A sum of squares for an interacting p-wave superconductor on a star with five arms

The c are fermion operators, and n = c†c. The number of particles is free. Enclose the lowest eigenvalue E₀ of
  (a) H = −3n₁ − 3n₂ − 3n₃ − 3n₄ − 3n₅ − 3n₆ + 2n₁n₂ + 2n₁n₃ + 2n₁n₄ + 2n₁n₅ + 2n₁n₆ + (c₂c₁ + c₃c₁ + c₄c₁ + c₅c₁ + c₆c₁ − c†₁c₂ − c†₁c₃ − c†₁c₄ − c†₁c₅ − c†₁c₆ + h.c.)
  (b) H = −n₁ − n₂ − n₃ − n₄ − n₅ − n₆ − n₁n₂ − n₁n₃ − n₁n₄ − n₁n₅ − n₁n₆ + (c₂c₁ + c₃c₁ + c₄c₁ + c₅c₁ + c₆c₁ − c†₁c₂ − c†₁c₃ − c†₁c₄ − c†₁c₅ − c†₁c₆ + h.c.)

Bounds are rounded outwards (lower ones down, upper ones up). Unless stated otherwise, percentages come from the rounded numbers as printed.

(a) The aim is to write the energy as a constant plus squares A†A, whose means cannot be negative. H is unchanged by complex conjugation and the site permutations (2 3 4 5 6) and (2 3). Average the ground state over the group that these generate, and write ≃ between operators that then have equal means. Then H ≃ −3n₁ − 15n₂ + 10c₂c₁ − 10c†₁c₂ + 10n₁n₂. Take
  A₁ = 9c†₃ + 6c†₅ − 6n₁c†₅ + n₃c†₁
    A₁†A₁ = 117 − 36n₁ − 80n₃ − 36n₅ − n₁n₃ + 36n₁n₅ − (9c†₁c₃ + 54c†₃c₅ − 54n₁c†₃c₅ + h.c.) ≃ 117 − 36n₁ − 116n₂ − 18c†₁c₂ − 108c†₂c₃ + 35n₁n₂ + 108n₁c†₂c₃
  A₂ = 19n₁ − 2c†₁c₂ − 3c†₁c₃ − 2c†₁c₄ − 2c†₁c₅ − 2c†₁c₆ + 19c†₁c†₂ − 6c†₁c†₄
    A₂†A₂ = 397 − 36n₁ − 357n₂ + 9n₃ − 32n₄ + 4n₅ + 4n₆ + 357n₁n₂ − 9n₁n₃ + 32n₁n₄ − 4n₁n₅ − 4n₁n₆ + (361c₂c₁ − 114c₄c₁ + 57c₃c₂ + 50c₄c₂ + 38c₅c₂ + 38c₆c₂ + 18c₄c₃ − 12c₅c₄ − 12c₆c₄ − 38c†₁c₂ − 57c†₁c₃ − 38c†₁c₄ − 38c†₁c₅ − 38c†₁c₆ + 6c†₂c₃ + 118c†₂c₄ + 4c†₂c₅ + 4c†₂c₆ + 6c†₃c₄ + 6c†₃c₅ + 6c†₃c₆ + 4c†₄c₅ + 4c†₄c₆ + 4c†₅c₆ − 57n₁c₃c₂ − 50n₁c₄c₂ − 38n₁c₅c₂ − 38n₁c₆c₂ − 18n₁c₄c₃ + 12n₁c₅c₄ + 12n₁c₆c₄ − 6n₁c†₂c₃ − 118n₁c†₂c₄ − 4n₁c†₂c₅ − 4n₁c†₂c₆ − 6n₁c†₃c₄ − 6n₁c†₃c₅ − 6n₁c†₃c₆ − 4n₁c†₄c₅ − 4n₁c†₄c₆ − 4n₁c†₅c₆ + h.c.) ≃ 397 − 36n₁ − 372n₂ + 494c₂c₁ − 418c†₁c₂ + 324c†₂c₃ + 372n₁n₂ − 324n₁c†₂c₃
Let W = 3A₁†A₁ + A₂†A₂, and compare it with the energy term by term:
operator | coefficient in W | in 48H
c†₁c₂ | 3·(−18) − 418 = −472 | −480
c₂c₁ | 494 | 480
n₁n₂ | 3·35 + 372 = 477 | 480
n₁ | 3·(−36) − 36 = −144 | −144
n₂ | 3·(−116) − 372 = −720 | −720
c†₂c₃ | 3·(−108) + 324 = 0 | 0
n₁c†₂c₃ | 3·108 − 324 = 0 | 0
1 | 3·117 + 397 = 748 | 0
So 48H ≃ W − 748 − 14c₂c₁ − 8c†₁c₂ + 3n₁n₂. As ⟨W⟩ ≥ 0 and products of n's have means in [0, 1] and the other terms in [−½, ½], E₀ ≥ (−748 − 7 − 4)/48 = −253/16 = −15.8125.

For an upper bound, take the state (unnormalized; a ket lists its sites' occupations, and its own creation operators stand in the order of those sites):
  |111110⟩ − |111101⟩ + |111011⟩ − |110111⟩ + |101111⟩ + 7|011111⟩ on sites 1, 2, 3, 4, 5 and 6, with ⟨c†₁c₂⟩ = ⟨c†₁c₃⟩ = ⟨c†₁c₄⟩ = ⟨c†₁c₅⟩ = ⟨c†₁c₆⟩ = 7/54, ⟨c₂c₁⟩ = ⟨c₃c₁⟩ = ⟨c₄c₁⟩ = ⟨c₅c₁⟩ = ⟨c₆c₁⟩ = 0, ⟨n₁n₂⟩ = ⟨n₁n₃⟩ = ⟨n₁n₄⟩ = ⟨n₁n₅⟩ = ⟨n₁n₆⟩ = 2/27, ⟨n₁⟩ = 5/54, ⟨n₂⟩ = ⟨n₃⟩ = ⟨n₄⟩ = ⟨n₅⟩ = ⟨n₆⟩ = 53/54
This gives −10·(7/54) = −35/27 from the hopping, 0 from the pairing, 10·(2/27) = 20/27 from the interaction and −3·(5/54) − 15·(53/54) = −15 from the site terms. So ⟨H⟩ = −140/9 ≤ −15.5555.

Hence −15.8125 ≤ E₀ ≤ −15.5555, a gap of 20% of the energy that the trial state gains by hopping and pairing (1.296). Numerically (uncertified) E₀ ≈ −15.5826, so the lower bound has 89% of the slack. Of the unrounded lower bound's slack in the ground state, in shares rounded to add up, the squares in turn hold under 1%, 7%, and the leftover terms 93%.

(b) Average as before. Then H ≃ −n₁ − 5n₂ + 10c₂c₁ − 10c†₁c₂ − 5n₁n₂. Take
  A₁ = 6c†₁ + 5c†₃ − n₁c₂ − n₁c₃ − n₁c₄ − n₁c₅ − n₁c₆
    A₁†A₁ = 61 − 36n₁ − 25n₃ + n₁n₂ + n₁n₃ + n₁n₄ + n₁n₅ + n₁n₆ + (6c₂c₁ + 6c₃c₁ + 6c₄c₁ + 6c₅c₁ + 6c₆c₁ − 30c†₁c₃ − 5n₁c₃c₂ + 5n₁c₄c₃ + 5n₁c₅c₃ + 5n₁c₆c₃ + n₁c†₂c₃ + n₁c†₂c₄ + n₁c†₂c₅ + n₁c†₂c₆ + n₁c†₃c₄ + n₁c†₃c₅ + n₁c†₃c₆ + n₁c†₄c₅ + n₁c†₄c₆ + n₁c†₅c₆ + h.c.) ≃ 61 − 36n₁ − 25n₂ + 60c₂c₁ − 60c†₁c₂ + 5n₁n₂ + 20n₁c†₂c₃
  A₂ = 3c†₄c₁ + c†₆c₁ (a G condition, as squares of one-body operators are called)
    A₂†A₂ = 10n₁ − 9n₁n₄ − n₁n₆ − (3n₁c†₄c₆ + h.c.) ≃ 10n₁ − 10n₁n₂ − 6n₁c†₂c₃
Let W = 3A₁†A₁ + 10A₂†A₂:
operator | in W | in 18H
c†₁c₂ | 3·(−60) = −180 | −180
c₂c₁ | 3·60 = 180 | 180
n₁n₂ | 3·5 + 10·(−10) = −85 | −90
n₁ | 3·(−36) + 10·10 = −8 | −18
n₂ | 3·(−25) = −75 | −90
n₁c†₂c₃ | 3·20 + 10·(−6) = 0 | 0
1 | 3·61 = 183 | 0
So 18H ≃ W − 183 − 10n₁ − 15n₂ − 5n₁n₂. Thus E₀ ≥ (−183 − 10 − 15 − 5)/18 = −71/6 ≥ −11.8334.

For an upper bound, take the state:
  |011110⟩ − |011101⟩ + |011011⟩ − |010111⟩ + |001111⟩ − 7|111111⟩ on sites 1, 2, 3, 4, 5 and 6, with ⟨c†₁c₂⟩ = ⟨c†₁c₃⟩ = ⟨c†₁c₄⟩ = ⟨c†₁c₅⟩ = ⟨c†₁c₆⟩ = 0, ⟨c₂c₁⟩ = ⟨c₃c₁⟩ = ⟨c₄c₁⟩ = ⟨c₅c₁⟩ = ⟨c₆c₁⟩ = −7/54, ⟨n₁n₂⟩ = ⟨n₁n₃⟩ = ⟨n₁n₄⟩ = ⟨n₁n₅⟩ = ⟨n₁n₆⟩ = ⟨n₁⟩ = 49/54, ⟨n₂⟩ = ⟨n₃⟩ = ⟨n₄⟩ = ⟨n₅⟩ = ⟨n₆⟩ = 53/54
This gives 0 from the hopping, 10·(−7/54) = −35/27 from the pairing, −5·(49/54) = −245/54 from the interaction and −49/54 − 5·(53/54) = −157/27 from the site terms. So ⟨H⟩ = −629/54 ≤ −11.6481.

Hence −11.8334 ≤ E₀ ≤ −11.6481, a gap of 14% of the energy that the trial state gains by hopping and pairing (1.296). Numerically E₀ ≈ −11.6533, so the lower bound has 97% of the slack. The squares hold 56%, 0%, and the leftover terms 44%.